Contact forces on a line: energy bounds for AABBC with masses 3 : 1 : 2

Particles on a continuous line, at zero total momentum, have H = Σpᵢ²/2mᵢ − Σgᵢⱼ δ(xᵢ − xⱼ), with ħ = 1, masses m_A = 3, m_B = 1 and m_C = 2, and couplings g_AA = 2, g_AB = 4, g_AC = 3, g_BB = 1 and g_BC = 4. Like particles are bosons. Bound the bottom E of the spectrum of AABBC, and test its stability.

Bounds given as decimals are rounded outwards (lower ones down, upper ones up), and decimal values of ε down. Percentages come from the printed numbers.

Pairs. If the kinetic energy is shared out as Σaᵢⱼpᵢⱼ², with pᵢⱼ conjugate to xᵢ − xⱼ, each attractive pair contributes at least −g²/4a. With μ the reduced mass, the naive a = 1/(8μ) drops the pairs' overall motion, and Hall and Post's a = (mᵢ + mⱼ)/(2μΣm) does not. Their optimized version also mixes spectators' momenta into each pᵢⱼ (particles are numbered alphabetically). Percentages are gaps to the best upper bound, relative to its size.
The attractive pairs AA, AB, AC, BB and BC get a = (1/12, 1/6, 5/48, 1/4, 3/16) and E ≥ −12 + 4 × (−24) + 2 × (−108/5) − 1 + 2 × (−64/3) = −2923/15 (109%), or a = (1/5, 4/15, 5/24, 1/5, 9/40) and E ≥ −5 + 4 × (−15) + 2 × (−54/5) − 5/4 + 2 × (−160/9) ≥ −123.41 (32%). With p₁₂ = (p₁ − p₂)/2, p₁₃ = (p₁ − p₃)/2 + (1/6)p₂ + (19/84)p₄ + (5/28)p₅, p₁₅ = (p₁ − p₅)/2 + (1/30)p₂ + (1/20)(p₃ + p₄), p₃₄ = (p₃ − p₄)/2 and p₃₅ = (p₃ − p₅)/2 − (2/15)(p₁ + p₂) − (8/45)p₄, the shares can be a = (0.11889, 0.29682, 0.18943, 0.093008, 0.30569), rounded down, and E ≥ −114.93 (23%).

Orderings. Cut space into the orderings of the particles, and split each contact's g into shares y and y′ for the two orderings that meet there. In one ordering, give the particles numbers u that step up by y from left to right. Completing the squares |∂ᵢΨ + 2mᵢuᵢΨ|², with Σmu shifted to 0, absorbs those shares and leaves the energy ε = −2[Σmu² − (Σmu)²/Σm], so E ≥ min ε. One choice is y = g/2. Another is Barta's, 2mᵢuᵢ = −∂ᵢ ln ψ for ψ = exp(−Σκᵢⱼ|xᵢ − xⱼ|) with κ = μg, and then ε is ψ's local energy. Mirror images are counted together.
Here κ = 3 (AA), 3 (AB), 18/5 (AC), 1/2 (BB) and 8/3 (BC).
ordering | ε for y = g/2 | 2mu from ψ | its ε
AABBC | −1709/20 | −63/5, −33/5, 17/6, 23/6, 188/15 | −84.36
AABCB | −581/5 | −63/5, −33/5, 17/6, 36/5, 55/6 | −92.71
AACBB | −241/4 | −63/5, −33/5, 28/15, 49/6, 55/6 | −109.96
ABABC | −864/5 | −63/5, −19/6, −3/5, 23/6, 188/15 | −78.16
ABACB | −505/4 | −63/5, −19/6, −3/5, 36/5, 55/6 | −86.51
ABBAC | −106 | −63/5, −19/6, −13/6, 27/5, 188/15 | −77.96
ABBCA | −2381/20 | −63/5, −19/6, −13/6, 16/3, 63/5 | −67.40
ABCAB | −674/5 | −63/5, −19/6, 0, 33/5, 55/6 | −80.75
ABCBA | −208 | −63/5, −19/6, 0, 19/6, 63/5 | −62.95
ACABB | −289/4 | −63/5, −16/3, 3/5, 49/6, 55/6 | −109.00
ACBAB | −2829/20 | −63/5, −16/3, 13/6, 33/5, 55/6 | −85.20
BAABC | −464/5 | −55/6, −33/5, −3/5, 23/6, 188/15 | −95.96
BAACB | −1149/20 | −55/6, −33/5, −3/5, 36/5, 55/6 | −104.31
BABAC | −636/5 | −55/6, −33/5, −13/6, 27/5, 188/15 | −95.76
BACAB | −76 | −55/6, −33/5, 0, 33/5, 55/6 | −98.55
BBAAC | −981/20 | −55/6, −49/6, −3/5, 27/5, 188/15 | −119.56
Halving is limited by ABCBA, where u = (0, 2, 4, 6, 8) and E ≥ −2[264 − 40²/10] = −208 (123%). Barta's choice is limited by BBAAC, and gives E ≥ −119.56 (28%).

Best shares. Maximizing min ε, with y + y′ ≥ g at each contact, is a convex problem, whose solution is rounded here. The last column compares its multipliers with the orderings' probabilities in the best one-term trial state, each rounded so that they add up to 1.
ordering | y | ε | probability
AABBC | 1, 2.485, 0.5, 1.617 | −93.63 | 0.041 / 0.044
AABCB | 1, 2.287, 0.891, 2.383 | −93.61 | 0.063 / 0.065
AACBB | 1, 1.579, 3.109, 0.5 | −93.63 | 0.069 / 0.065
ABABC | 0.977, 1.515, 1.886, 1.456 | −93.61 | 0.047 / 0.049
ABACB | 0.827, 1.713, 1.761, 2.544 | −93.60 | 0.071 / 0.073
ABBAC | 1.159, 0.5, 2.114, 1.946 | −93.62 | 0.041 / 0.044
ABBCA | 1.18, 0.5, 2.402, 1.054 | −93.63 | 0.034 / 0.040
ABCAB | 0.871, 1.816, 1.239, 2.962 | −93.66 | 0.067 / 0.069
ABCBA | 1.038, 1.598, 1.598, 1.038 | −93.60 | 0.019 / 0.021
ACABB | 1.019, 1.421, 3.334, 0.5 | −93.64 | 0.072 / 0.069
ACBAB | 1.034, 2.184, 0.666, 2.82 | −93.60 | 0.063 / 0.065
BAABC | 3.023, 1, 2.134, 1.29 | −93.61 | 0.081 / 0.079
BAACB | 3.173, 1, 1.779, 2.71 | −93.64 | 0.119 / 0.118
BABAC | 2.841, 0.63, 1.866, 1.966 | −93.63 | 0.073 / 0.070
BACAB | 3.129, 1.221, 1.221, 3.129 | −93.59 | 0.058 / 0.055
BBAAC | 0.5, 3.37, 1, 1.981 | −93.62 | 0.082 / 0.074
So E ≥ −93.66, and with six decimals in y, E ≥ −93.62 (0.42%, 0.1 s).

Upper bounds. The state exp(−Σ c × gap between neighbours) is continuous if each rate c depends only on the two groups that the gap separates, and an ordering then has weight Π1/c, as does its mirror image.
Barta's ψ has c = 63/5 (A|ABBC), 55/6 (B|AABC), 188/15 (C|AABB), 96/5 (AA|BBC), 473/30 (AB|ABC), 269/15 (AC|ABB), 52/3 (BB|AAC) and 491/30 (BC|AAB), and the weighted mean of its unrounded ε gives E ≤ −92.43. Rates (14, 8.7, 13, 19, 17, 18, 16, 16) give −92.72, and a sum of six such terms gives −93.23 (7.7 s).

Result. The same method bounds the fragments, whose energies are the break-up thresholds. For the whole cluster, −93.62 ≤ E ≤ −93.23. The thresholds obey E(AABC) ≥ −52.85, E(ABBC) ≥ −43.74, E(AABB) ≥ −42.14 and E(ABC) + E(AB) ≥ −28.61, and the rest are no lower than the last, so AABBC is stable by at least 40.